Moment hierarchy for the spin-1/2 Heisenberg model on the square-hexagon-dodecagon lattice with the short diagonals of its dodecagons, J = (1, 1, 1, 1)

Spins 1/2 sit on the infinite square-hexagon-dodecagon lattice with the short diagonals of its dodecagons. Its 2D cell has twelve sites (A1 to A12), and A9(1,0) is A9 shifted by (1,0) cells. Each cell's 30 bonds form four symmetry classes:
class 1, J₁ = 1: A1–A9(1,0), A2–A12(1,0), A3–A11(1,−1), A4–A10(0,1), A5–A6(−1,1), A7–A8(0,−1) (making dimers)
class 2, J₂ = 1: A1–A2, A3–A6, A4–A8, A5–A11, A7–A10, A9–A12 (making dimers)
class 3, J₃ = 1: A1–A3, A2–A8, A4–A11, A5–A12, A6–A7, A9–A10 (making dimers)
class 4, J₄ = 1: A1–A6, A1–A8, A2–A3, A2–A4, A3–A7, A4–A5, A5–A9, A6–A10, A7–A9, A8–A11, A10–A12, A11–A12 (short diagonals, making hexagons)
H = Σ J Sᵢ·Sⱼ counts each bond once, with ħ = 1. Bound the ground-state energy per site, e.

Bounds and proved ranges are rounded outwards (lower ends down, upper ends up), and a tiny safety margin can shift even round values. Gaps and percentages come from the printed numbers.

Let c₁, c₂, c₃, c₄ be the means of ⟨S·S⟩ over each class. Then e = 0.5 c₁ + 0.5 c₂ + 0.5 c₃ + c₄. Squares give a first bound. Their four-spin terms cancel by S×S = iS, and an unbonded pair is given its extreme S·S.
Let S be A1's spin, and L₁ the spin of A9(1,0), L₂ the spin of A2, L₃ the spin of A3 and L₄ the sum over A6, A8. For U = −2.8 S − 0.5 L₁ − 0.4 L₂ − 0.4 L₃ − 0.5 L₄ + iS×(L₁ + 0.8 L₂ + 0.8 L₃ + 0.9 L₄) and V = 1.4 + S·(L₁ + 0.8 L₂ + 0.8 L₃ + 0.9 L₄),
  0 ≤ U†·U + V² = 7.84 + 9.2 S·L₁ + 7.68 S·L₂ + 7.68 S·L₃ + 8.65 S·L₄ + L₁² + 1.6 L₁·L₂ + 1.6 L₁·L₃ + 1.85 L₁·L₄ + 0.64 L₂² + 1.28 L₂·L₃ + 1.48 L₂·L₄ + 0.64 L₃² + 1.48 L₃·L₄ + 0.8575 L₄².
On average S·L₁ = c₁, S·L₂ = c₂, S·L₃ = c₃, S·L₄ = 2c₄, L₁² = 0.75, L₁·L₂ ≤ 0.25, L₁·L₃ ≤ 0.25, L₁·L₄ ≤ 0.5, L₂² = 0.75, L₂·L₃ = c₄, L₂·L₄ ≤ 0.25 + c₃, L₃² = 0.75, L₃·L₄ ≤ 0.25 + c₂ and L₄² ≤ 2, so 9.2 c₁ + 9.16 c₂ + 9.16 c₃ + 18.58 c₄ ≥ −13.73.
Multiplying by 5/92 gives e ≥ −0.7462 + R, with the remainder R = 0.00218 c₂ + 0.00218 c₃ − 0.00979 c₄ (rounded away from zero). Since c₂ ≥ −3/4, c₃ ≥ −3/4 and c₄ ≤ 1/4, R ≥ −0.00572. So e ≥ −0.7520.

Any state bounds e from above. These repeat a unit along the given cell vectors, perhaps with commuting or disjoint gates on top, so that interval arithmetic can evaluate them on the infinite lattice.
optimized unit | repeated by | e ≤
twelve unentangled spins | (1,0) (0,1) | −0.375 + 10⁻⁶
twelve spins with 30 commuting gates exp(−iθSᶻSᶻ), one a bond, in local axes | (1,0) (0,1) | −0.5357
one 12-site cluster | (1,0) (0,1) | −0.5173
one 12-site cluster joined by three 4-site gates | (1,0) (0,1) | −0.5595

The matrix ⟨P†Q⟩ over any list of operators is positive semidefinite in every state. A ground state averaged over symmetries keeps its energy, so entries can be equated under translations and 12 point operations, and many vanish or coincide by spin symmetries and time reversal. Optimizing over the remaining entries, or moments, is a semidefinite program, whose dual certificate is verified in interval arithmetic. The list is centred on A1, with 1 included, and reach is the sum of an operator's sites' distances from the centre, in bonds. For example, with A1, A9(1,0), A2 as sites 0 to 2, the matrix's real part, summed over components, includes
P \ Q | S₀ | S₁ | S₂ | iS₀×S₁ | iS₀×S₂
S₀ | 3/4 | c₁ | c₂ | −c₁ | −c₂
S₁ | c₁ | 3/4 | ⟨S₁·S₂⟩ | c₁ | 0
S₂ | c₂ | ⟨S₁·S₂⟩ | 3/4 | 0 | c₂
iS₀×S₁ | −c₁ | c₁ | 0 | 3/8 − (1/2)c₁ | (1/2)⟨S₁·S₂⟩
iS₀×S₂ | −c₂ | 0 | c₂ | (1/2)⟨S₁·S₂⟩ | 3/8 − (1/2)c₂

rung | operators added (how many) | moments | e ≥ | relative gap to −0.5595 | uncertified c₁, c₂, c₃, c₄ | seconds
1 | Sᵢ to reach 1 (6) | 11 | −1.2188 | 118% | −0.75, −0.19, −0.19, −0.66 | <0.1
2 | Sᵢ to reach 3 (35) | 74 | −1.1251 | 101% | −0.75, 0.75, −0.75, −0.75 | <0.1
3 | Sᵢ·Sⱼ on bonds to reach 4 (28) | 195 | −0.8105 | 45% | −0.55, −0.13, −0.27, −0.33 | <0.1
4 | Sᵢ×Sⱼ on bonds to reach 4 (28) | 428 | −0.6353 | 14% | −0.40, −0.12, −0.15, −0.30 | 0.1
5 | rank-2 SᵢSⱼ on bonds to reach 4 (28) | 428 | −0.6353 | 14% | −0.40, −0.12, −0.15, −0.30 | 0.1
6 | products of spins two steps apart to reach 2 (54) | 1064 | −0.6282 | 12% | −0.40, −0.11, −0.14, −0.30 | 0.6
7 | three-spin products to reach 2 (40) | 1262 | −0.6269 | 12% | −0.40, −0.11, −0.14, −0.30 | 1
8 | Sᵢ×Sⱼ on bonds to reach 6 (69); three-spin products to reach 4 (156) | 4488 | −0.6119 | 9.4% | −0.40, −0.09, −0.14, −0.30 | 24
Rank 2 is the symmetric traceless part of the tensor product, and pairs two steps apart get all three products. Three-spin products live on connected triples, as Sᵢ(Sⱼ·Sₖ) and Sᵢ·(Sⱼ×Sₖ). The levels of a two-arm star require 2c₄ ≥ −1, but rungs 1 and 2 have −1.32 and −1.50. Rung 3 has −0.66.

Starting from rung 7's −0.6269, each group of operators is either dropped or extended by one shell, and the extensions' gains were used to choose rung 8:
operators | e ≥ if dropped | next reach (how many) | moments | e ≥ if extended
Sᵢ | −0.6457 | 4 (59) | 1901 | −0.6239
Sᵢ·Sⱼ on bonds | −0.6273 | 5 (57) | 1621 | −0.6244
Sᵢ×Sⱼ on bonds | −0.6424 | 5 (57) | 1980 | −0.6182
rank-2 SᵢSⱼ on bonds | −0.6269 | 5 (57) | 2339 | −0.6269
products of spins two steps apart | −0.6345 | 3 (90) | 1595 | −0.6256
three-spin products | −0.6282 | 3 (104) | 1793 | −0.6179
Dropping Sᵢ costs most, 0.0188 or 28% of that rung's gap. Of the extensions that were run, that of three-spin products gains most, 0.009 or 13% of that rung's gap. Adding Sᵢ·Sⱼ on bonds gained 0.3146 at first, but only 0.0004 of that is lost by dropping them now.

Rung 8 raises the −0.7520 worked out above to −0.6119, with a separate certificate that isn't printed. So −0.6119 ≤ e ≤ −0.5595, which is 0.1845 to 0.2369 below the unentangled state's −0.375. Diagonalizing 12 sites with periods (1,0) (0,1) gives an uncertified −0.6265, which the lower bound rules out for the infinite lattice. Minimizing and maximizing a mean under rung 7 and e ≤ −0.5595 bounds it too.
symmetry-averaged mean | rung 8, uncertified | best trial state | proved range
c₁ | −0.397 | −0.347 | −0.644 to −0.107
c₂ | −0.090 | 0.151 | −0.568 to 0.242
c₃ | −0.139 | −0.276 | not run
c₄ | −0.299 | −0.324 | −0.456 to −0.049
S·S on A1–A12(1,0) (2 steps) | 0.046 | not run | −0.303 to 0.248
S·S on A1–A10(1,0) (2 steps) | 0.083 | not run | −0.182 to 0.241
S·S on A1–A4(1,−1) (3 steps) | −0.103 | not run | ≥ −0.397
S·S on A1–A6(0,1) (3 steps) | −0.107 | not run | not run
S·S on A1–A2(0,−1) (4 steps) | 0.123 | not run | not run

At other values of the spin S, rung 7 and a state with commuting gates, its repeating unit and angles chosen afresh for each row, give these bounds, beside the rung's uncertified means, all divided by S²:
S | e/S² ≥ | e/S² ≤ | relative gap | c₁ | c₂ | c₃ | c₄ | S·S on A1–A12(1,0)
1 | −1.9854 | −1.8068 | 9.9% | −1.27 | −0.06 | −0.65 | −1.00 | 0.01
3/2 | −1.8154 | −1.7009 | 6.7% | −1.17 | 0.21 | −0.74 | −0.96 | −0.21
2 | −1.7329 | −1.6492 | 5.1% | −1.12 | 0.38 | −0.80 | −0.96 | −0.37
5/2 | −1.6844 | −1.6186 | 4.1% | −1.10 | 0.49 | −0.84 | −0.96 | −0.47
3 | −1.6525 | −1.5985 | 3.4% | −1.08 | 0.57 | −0.87 | −0.96 | −0.55